Choosing N-representability conditions beyond P, Q and G: 8 electrons in 8 orbitals of the singlet O=NC1[C]N1

The singlet C₂H₂N₂O (SMILES O=NC1[C]N1, with its heavy atoms numbered from the left). Bond lengths in Å: C3–N5 1.47; N5–H7 1.00. We keep 8 electrons in 8 localized RHF/6-31G orbitals, and freeze the other 28. Filled in the mean field: 1 = σ(N5–H7), 2 = σ(C3–N5), 3 = p(O), 4 = sp(C4). Empty: 5 = σ*(C3–N5), 6 = σ*(N5–H7), 7 = outer p(O), 8 = outer sp(C4). Outer orbitals lie beyond the valence shells.

H = Σ h_pq E_pq + ½ Σ (pq|rs)(E_pq E_rs − δ_qr E_ps), where E_pq = a_p†a_q + b_p†b_q, and a and b annihilate up and down electrons. Our bounds are for this finite model, defined by these rounded integrals, with h_pq = h_qp, (pq|rs) = (qp|rs) = (rs|pq) and all others zero. Repulsion integrals under 10 were replaced by their mean field. All energies are in millihartree.
h11 = −3522, h22 = −3555, h33 = −2486, h44 = −2582, h55 = −2496, h66 = −2288, h77 = −1198, h88 = −1393, h12 = −109, h13 = 5, h14 = 17, h15 = 46, h16 = −376, h17 = −22, h23 = 9, h24 = 74, h25 = 284, h26 = 16, h27 = −23, h34 = 1, h37 = 201, h38 = 51, h45 = 1, h47 = −42, h48 = 261, h56 = 42, h57 = −6, h58 = 27, h67 = 8, h68 = 7, h78 = 81
(11|11) = 773, (11|22) = 476, (11|33) = 183, (11|44) = 246, (11|55) = 441, (11|66) = 681, (11|77) = 200, (11|88) = 220, (22|22) = 689, (22|33) = 222, (22|44) = 291, (22|55) = 632, (22|66) = 420, (22|77) = 233, (22|88) = 254, (33|33) = 795, (33|44) = 167, (33|55) = 223, (33|66) = 174, (33|77) = 602, (33|88) = 189, (44|44) = 648, (44|55) = 284, (44|66) = 225, (44|77) = 194, (44|88) = 521, (55|55) = 644, (55|66) = 392, (55|77) = 229, (55|88) = 249, (66|66) = 680, (66|77) = 188, (66|88) = 203, (77|77) = 503, (77|88) = 204, (88|88) = 455
(12|12) = 30, (15|15) = 27, (16|16) = 162, (25|25) = 159, (26|26) = 17, (37|37) = 138, (38|38) = 10, (48|48) = 103, (56|56) = 17, (78|78) = 43
(11|15) = 10, (11|16) = 77, (11|17) = 22, (11|24) = −14, (11|25) = −136, (11|26) = 18, (11|48) = −23, (11|56) = 14, (22|12) = 35, (22|15) = −36, (22|16) = 110, (22|24) = −26, (22|25) = −40, (22|26) = −13, (22|27) = 23, (22|45) = 14, (22|48) = −35, (22|58) = −14, (22|78) = −10, (33|16) = 11, (33|25) = 15, (33|37) = −201, (33|38) = −51, (33|78) = 117, (44|12) = −11, (44|16) = 35, (44|25) = −14, (44|26) = −11, (44|45) = −20, (44|47) = 42, (44|48) = −145, (44|56) = 12, (44|78) = −91, (55|12) = 19, (55|15) = −28, (55|16) = 105, (55|24) = −20, (55|25) = 11, (55|26) = −17, (55|27) = 23, (55|45) = 12, (55|48) = −31, (55|56) = 10, (55|58) = −15, (66|15) = 13, (66|17) = 20, (66|24) = −13, (66|25) = −115, (66|26) = 18, (66|48) = −20, (66|56) = 13, (77|16) = 14, (77|37) = −124, (77|38) = −31, (77|48) = −15, (77|78) = 84, (88|16) = 26, (88|45) = −15, (88|47) = 28, (88|48) = −98, (88|78) = −69
(12|15) = −25, (12|16) = 16, (12|25) = −15, (12|26) = 14, (12|56) = −15, (15|26) = −12, (15|56) = 16, (16|25) = −52, (16|26) = −14, (16|56) = 14, (16|67) = 11, (24|25) = 10, (25|56) = −11, (25|57) = 16, (26|56) = −15, (37|38) = 36, (37|78) = −33, (47|48) = −28, (48|78) = 24

How cheaply can we bound the energy E of the lowest singlet to within 0.2? The variational 2-RDM (two-electron reduced density matrix) lower bound, or bootstrap, is a semidefinite program. Its unknowns are the one- and two-body moments (expectation values), and it minimizes ⟨H⟩ under conditions that the true state meets. The moments that it finds, the minimizer, need not be those of any state. They can be taken real, and averaged over spin rotations. We start with the sum rules ⟨N⟩ = 8, ⟨E_pq N⟩ = 8⟨E_pq⟩ and ⟨S²⟩ = 0, and with ⟨O†O⟩ ≥ 0 for every O that removes two electrons (the P condition), adds two (Q) or moves one (G). At each step we try further conditions, going on to larger ones, up to a limit, if none gains much. We shortlist them by their results, and from that list keep the cheapest that meets the target, or else the cheapest that gains at least two thirds as much as the best.

For orbital 1, say, α1 = a1†a1, β1 = b1†b1, α1′ = 1 − α1, n1 = E11, m1 = 2 − n1, S1 is its spin, and z1, s1 and d1 project on zero, single and double occupation. A configuration lists the number of electrons in each orbital. The upper bound comes from a trial state, here the lowest singlet eigenvector, at −15149.758. Its main configurations, with their weights rounded down, are 22220000 97.8%, 20222000 0.65%, 02220200 0.59%, 22020020 0.29%, 22200002 0.28%, 11221100 0.13%. Numbers are computed in floating point unless they are called proved. Proved bounds are rounded outwards. Unproved energies and gains can be off by 1 in their last digit, as we round them so that they add up. Working uses the printed numbers, an expectation value given without working uses the unrounded moments, and a 0 may be a small number rounded.

Step 1. P, Q and G give −15151.045, which leaves a gap of 1.287. We show a few of the moments, rounded, in units of 10⁻⁵. We mostly pick ones that differ a lot from the trial state's, or that a test below depends on.
moment | meaning | trial state | minimizer
d5 | σ*(C3–N5) doubly occupied | 673 | 729
m1m3 | holes in σ(N5–H7) times holes in p(O) | 10 | 1228
m3n6 | holes in p(O) times electrons in σ*(N5–H7) | 10 | 1214
m4n5 | holes in sp(C4) times electrons in σ*(C3–N5) | 10 | 906
m4n8 | holes in sp(C4) times electrons in outer sp(C4) | 1263 | 1372
S1·S5 | spin correlation of σ(N5–H7) and σ*(C3–N5) | 29 | 53
E61² | a pair from σ(N5–H7) to σ*(N5–H7) | −15496 | −15971
Against the trial state, the minimizer changes the terms of H that move no electrons by +1.40. Among the others, it saves most on moving a pair from σ(N5–H7) to σ*(N5–H7) (−0.77), then a pair from σ(C3–N5) to σ*(C3–N5) (−0.73), then a pair from σ(N5–H7) to σ*(C3–N5) (−0.39).
With K = n5 + n6 + n7 + n8 electrons excited, ⟨K(K − 1)⟩/⟨K⟩ would be 1 for double excitations alone. It is 1.03 in the trial state and 2.82 in the minimizer, whose excitations come in larger bunches.

Erdahl's T1 condition is ⟨O†O + OO†⟩ ≥ 0 for any sum O of products of three annihilators. The three-body terms cancel. T2 is like T1, but for products of a creator followed by two annihilators. The negative eigenvalues of the whole T1 matrix, over spin orbitals, add up to −11810 in those units, with most weight on products of the orbitals 127 (6%), 458 (6%), 367 (5%) and 366 (4%). Those of T2 add up to −52658, led by 1†36 (4%), 5†27 (3%), 6†17 (3%) and 5†17 (2%).

To find the numbered tests, we scan thousands of simple inequalities at the minimizer, and pick a few that it breaks, favouring short ones with a large estimated gain. For contrast, we sometimes add one that it meets.

(1) X = β5 + α8 − α4′ takes integer values, so X(X − 1) ≥ 0.
⟨½X(X − 1)⟩ = ⟨α4′ − α4′β5 − α4′α8 + β5α8⟩ = 360 − 227 − 344 + 141 = −70, which is impossible. The trial state gives 22.9. Mixing in 70/92.9 ≈ 75% of the trial state would repair it, so alone it can close at most that much of the gap.

(2) W = S2·S5 − S1·S5 vanishes unless σ*(C3–N5) has an unpaired electron. If only orbital 2 has one too, W ≥ −¾, and if only 1 has, W ≥ −¼. If both have, W is 0 in the quartet and ±½√3 in the doublets. So, rounding down, W ≥ −⅞ s5.
⟨⅞ s5 + S2·S5 − S1·S5⟩ = ⅞(98) + (−78) − 53 ≈ −45, which is impossible. The trial state gives 10.9.

(3) The spin of σ(N5–H7) can couple to σ*(C3–N5) only while that holds one electron, and S1·S5 is −¾ in a singlet and ¼ in a triplet. So S1·S5 ≤ ¼ s5.
⟨¼ s5 − S1·S5⟩ = ¼(98) − 53 = −28.5, which is impossible. The trial state gives 7.1. So alone it can close at most 28.5/35.6 ≈ 80% of the gap.

T2′ extends T2 by letting each of its two squares add its own single annihilators, on any of the same orbitals, to O. Braces limit O to some orbitals. Three sets in braces give the orbitals for each of O's three factors. Doublet or quartet limits O to that spin. We can ask that a few orbitals have a positive reduced density matrix, with only the electron numbers and spins that the other orbitals can complete. Its higher moments are new unknowns, shared with any other condition on those orbitals.
A condition's cost is its number of Lagrange multipliers: one for an equation or inequality, and r(r + 1)/2 for each spin block with r rows, which makes 6304 for P, Q and G. Its least eigenvalue is that of its matrix at the current minimizer, in the moments' units, with a row for each distinct product of operators. Its gain is the rise in the bound when we add it and solve again. A density matrix has a row for each allowed state. Higher moments are chosen to make the least eigenvalue as large as possible, even where kept conditions share them.
To search for good orbitals for a type of condition, we estimate the gains of many choices, solve with up to three of the most promising, and list the best. Other candidates may just take the orbitals of a numbered test. In all we solve with 16 conditions, and list 11.
condition | cost | least eigenvalue | gain
(3) alone | 1 | – | 0.023
(1) alone | 1 | – | 0.048
density matrix of {1,5} | 15 | −16 | 0.029
density matrix of {1,2,5} | 105 | −4.8 | 0.307
density matrix of {4,5,8} | 105 | −9.5 | 0.097
quartet T2 on {1,2,5,6} | 300 | −84 | 0.735
(2) for every choice of orbitals | 336 | – | 0.056
T2′ on {1,5,6} | 606 | −87 | 0.302
T1 on {1,2,4,5,6} | 875 | −168 | 0.919
T2 on {1,5,6,7,8}†{2,5}{2,5,6} | 940 | −305 | 0.523
density matrix of {1,2,5,6} | 945 | −2.8 | 0.768
We keep quartet T2 on {1,2,5,6}, and the gap falls to 0.552.

Step 2.
moment | meaning | trial state | minimizer
m1m3 | holes in σ(N5–H7) times holes in p(O) | 10 | 1166
m2n7 | holes in σ(C3–N5) times electrons in outer p(O) | 11 | 936
m3n6 | holes in p(O) times electrons in σ*(N5–H7) | 10 | 1070
E84² | a pair from sp(C4) to outer sp(C4) | −10806 | −11143
E87m2 | an electron from outer p(O) to outer sp(C4), times holes in σ(C3–N5) | 0 | −549
⟨K(K − 1)⟩/⟨K⟩ is 2.64, against 1.03 in the trial state.

The negative eigenvalues of T1 add up to −11829, led by 127 (8%), 356 (7%), 458 (5%) and 237 (5%). Those of T2 add up to −50659, led by 5†27 (3%), 1†36 (3%), 6†17 (3%) and 5†17 (2%).

(4) This tests the amplitude for moving an electron from outer p(O) to outer sp(C4) with the T2 operators u = b7†a2a7, v = b8†a2a7 and w = b8†a2a8, writing (u,v) for ⟨u†v + vu†⟩.
(u,u) = ⟨α2α7β7′ + α2′α7′β7⟩ = ⟨α7 − α2′α7 + α2′β7 − α7β7⟩ = 356 − 233 + 235 − 327 = 31
(v,v) = ⟨α2α7β8′ + α2′α7′β8⟩ = ⟨α7 − α2′α7 + α2′β8 − α7β8⟩ = 356 − 233 + 123 − 177 = 69
(w,w) = ⟨α2α8β8′ + α2′α8′β8⟩ = ⟨α8 − α2′α8 + α2′β8 − α8β8⟩ = 355 − 126 + 123 − 330 = 22
(u,v) = ⟨b8†b7α2′ − b8†b7α7⟩ = −139 − 45 = −184
(u,w) = ⟨−a7†b8†b7a8⟩ = −26
(v,w) = ⟨a8†a7 − a8†a7α2′ − a8†a7β8⟩ = −7 − (−136) − (−48) = 177
For O = u + v − w, (O,O) = 31 + 69 + 22 + 2(−184) − 2(−26) − 2(177) = −548, which is impossible. The trial state gives 180.

(5) X = α2′ + β3′ − β7 takes integer values, so X(X − 1) ≥ 0.
⟨½X(X − 1)⟩ = ⟨β7 + α2′β3′ − α2′β7 − β3′β7⟩ = 356 + 167 − 235 − 340 = −52, which is impossible. The trial state gives 23. So alone it can close at most 52/75 ≈ 69% of the gap.

We solve with 14 conditions, and list 9.
condition | cost | least eigenvalue | gain
(5) alone | 1 | – | 0.031
(4) with any coefficients | 6 | −194 | 0.067
T2′ on {7,8} | 81 | −4.0 | 0.001
density matrix of {2,7,8} | 105 | −16 | 0.075
(5) for every choice of orbitals | 168 | – | 0.051
quartet T2 on {2,5,7,8} | 300 | −298 | 0.099
(4) for every choice of orbitals | 336 | – | 0.068
T2 on {4,7,8}†{1,2}{5,6,7} | 837 | −144 | 0.236
T1 on {1,2,4,5,6} | 875 | −177 | 0.192
We keep T2 on {4,7,8}†{1,2}{5,6,7}, and the gap falls to 0.316.

Step 3. The unit is now 10⁻⁴.
moment | meaning | trial state | minimizer
m1m3 | holes in σ(N5–H7) times holes in p(O) | 1 | 107
m1n8 | holes in σ(N5–H7) times electrons in outer sp(C4) | 1 | 32
m3n6 | holes in p(O) times electrons in σ*(N5–H7) | 1 | 103
m4n8 | holes in sp(C4) times electrons in outer sp(C4) | 126 | 131
E61E52 | electrons from σ(N5–H7) to σ*(N5–H7) and from σ(C3–N5) to σ*(C3–N5) | 684 | 697
⟨K(K − 1)⟩/⟨K⟩ is 2.55, against 1.03 in the trial state.

The negative eigenvalues of T1 add up to −860, led by 356 (10%), 127 (8%), 367 (5%) and 148 (4%). Those of T2 add up to −4018, led by 1†36 (4%), 6†17 (3%), 2†45 (3%) and 1†35 (3%).

(6) This tests a diagonal element of T1 on σ(N5–H7), sp(C4) and outer sp(C4), with u = a1a4a8.
(u,u) = ⟨α1α4α8 + α1′α4′α8′⟩ = ⟨α8 + α1′α4′ − α1′α8 − α4′α8⟩ = 34 + 4 − 8 − 33 = −3, which is impossible. The trial state gives 2. So alone it can close at most 3/5 ≈ 60% of the gap.

We solve with 13 conditions, and list 8.
condition | cost | least eigenvalue | gain
(6) alone | 1 | – | 0.003
(6) for every choice of orbitals | 56 | – | 0.005
T2′ on {7,8} | 81 | −0.33 | 0.000
quartet T2 on {1,2,5,7} | 300 | −10 | 0.041
T2 on {1,2,4,5,6,7}†{2}{1,5} | 378 | −5.4 | 0.040
T1 on {1,5,6,7,8} | 875 | −20 | 0.034
T1 on {1,2,4,5,6} | 875 | −14 | 0.042
density matrix of {1,2,6,7} | 945 | −0.37 | 0.072
We keep the density matrix of {1,2,6,7}, and the gap falls to 0.244.

Step 4. The unit is now 10⁻⁵.
moment | meaning | trial state | minimizer
m2n7 | holes in σ(C3–N5) times electrons in outer p(O) | 11 | 1074
n5n7 | electrons in σ*(C3–N5) times electrons in outer p(O) | 11 | 1080
n5n8 | electrons in σ*(C3–N5) times electrons in outer sp(C4) | 10 | 1034
E52² | a pair from σ(C3–N5) to σ*(C3–N5) | −16212 | −16282
E61E52 | electrons from σ(N5–H7) to σ*(N5–H7) and from σ(C3–N5) to σ*(C3–N5) | 6842 | 6989
Against the trial state, the minimizer changes the terms of H that move no electrons by +0.245. Among the others, it saves most on moving two electrons from σ(N5–H7) and σ(C3–N5) to σ*(C3–N5) and σ*(N5–H7) (−0.169), then a pair from sp(C4) to outer sp(C4) (−0.126), then a pair from σ(C3–N5) to σ*(C3–N5) (−0.111).
⟨K(K − 1)⟩/⟨K⟩ is 2.54, against 1.03 in the trial state.

The negative eigenvalues of T1 add up to −6476, led by 355 (6%), 227 (6%), 148 (6%) and 367 (6%). Those of T2 add up to −31991, led by 5†27 (5%), 2†35 (5%), 2†45 (4%) and 5†28 (4%).

(7) An orbital that is empty or doubly occupied acts as a spin ½ (Anderson's pseudospin), which adding a pair flips. W = ¼[(n3 − 1)(n4 − 1) − (E34² + E43²)] is a product of the pseudospins of p(O) and sp(C4). It is ¼ or −¾ if neither is singly occupied, and otherwise 0. So W ≤ ¼(1 − s3).
⟨¼(1 − s3) − W⟩ = ⟨¼ m4 + ½ z3 − ¼ m3m4 + ½ E43²⟩ = ¼(696) + ½(346) − ¼(579) + ½(−24) ≈ 190, so it holds. The trial state gives 330.

(8) This tests the amplitude for moving a pair from σ(C3–N5) to σ*(C3–N5) with the T2 operators u = b8†a5b5 and v = b8†a2b2.
(u,u) = ⟨α5β5β8′ + α5′β5′β8⟩ = ⟨β8 + α5β5 − α5β8 − β5β8⟩ = 343 + 681 − 258 − 259 = 507
(v,v) = ⟨α2β2β8′ + α2′β2′β8⟩ = ⟨1 − α2′ − β2′ − β8 + α2′β2′ + α2′β8 + β2′β8⟩ = 100000 − 756 − 756 − 343 + 675 + 252 + 252 = 99324
(u,v) = ⟨a5†b5†b2a2⟩ = −8141
For O = 12u + v, (O,O) = 144(507) + 99324 + 24(−8141) = −23052, which is impossible. The trial state gives 48916.

We solve with 20 conditions, and list 12. From a long list like this one we also drop some at random, but never the best of all.
condition | cost | least eigenvalue | gain
(7) for every choice of orbitals | 56 | – | 0.000
density matrix of {2,5,8} | 105 | −18 | 0.023
density matrix of {2,4,5} | 105 | −18 | 0.034
quartet T2 on {2,4,5,8} | 300 | −165 | 0.021
T2 on {2,5,8} | 423 | −213 | 0.013
T2′ on {2,4,5} | 606 | −387 | 0.025
T1 on {1,2,4,5,6} | 875 | −181 | 0.039
T1 on {1,2,4,5,8} | 875 | −182 | 0.036
density matrix of {2,4,5,7} | 945 | −9.3 | 0.047
quartet T2 on {2,4,5,6}†{1,4,5,7,8}{2,4,5,7,8} | 1830 | −213 | 0.050
density matrices of {2,4,5,7} and {2,5,7,8} | 1890 | −9.3 | 0.071
T1 on {1,2,4,5,6,8} | 2695 | −183 | 0.057
We keep the density matrix of {2,4,5,7}, and the gap falls to 0.197.

These four additions cost 3027, and meet the target. Leaving out each addition in turn would lose 0.430, 0.178, 0.060 and 0.047. For comparison, P, Q and G would leave 0.140 with all of T1 at a cost of 15792, or 0.003 with all of T2′ at a cost of 164856.

For the conditions that we kept, the Lagrange multipliers write H as a constant plus terms with nonnegative expectation values (a sum-of-squares certificate, too long to print). Rounding them and the trial state, checking in exact arithmetic and rounding the result outwards proves −15149.956 ≤ E ≤ −15149.757.
Evaluating the certificate in the trial state shows where the remaining gap is, rounded so as to add up: 0.010 in P, 0.009 in Q, 0.111 in G, 0.004 in quartet T2 on {1,2,5,6}, 0.029 in T2 on {4,7,8}†{1,2}{5,6,7}, 0.007 in the density matrix of {1,2,6,7} and 0.027 in the density matrix of {2,4,5,7}.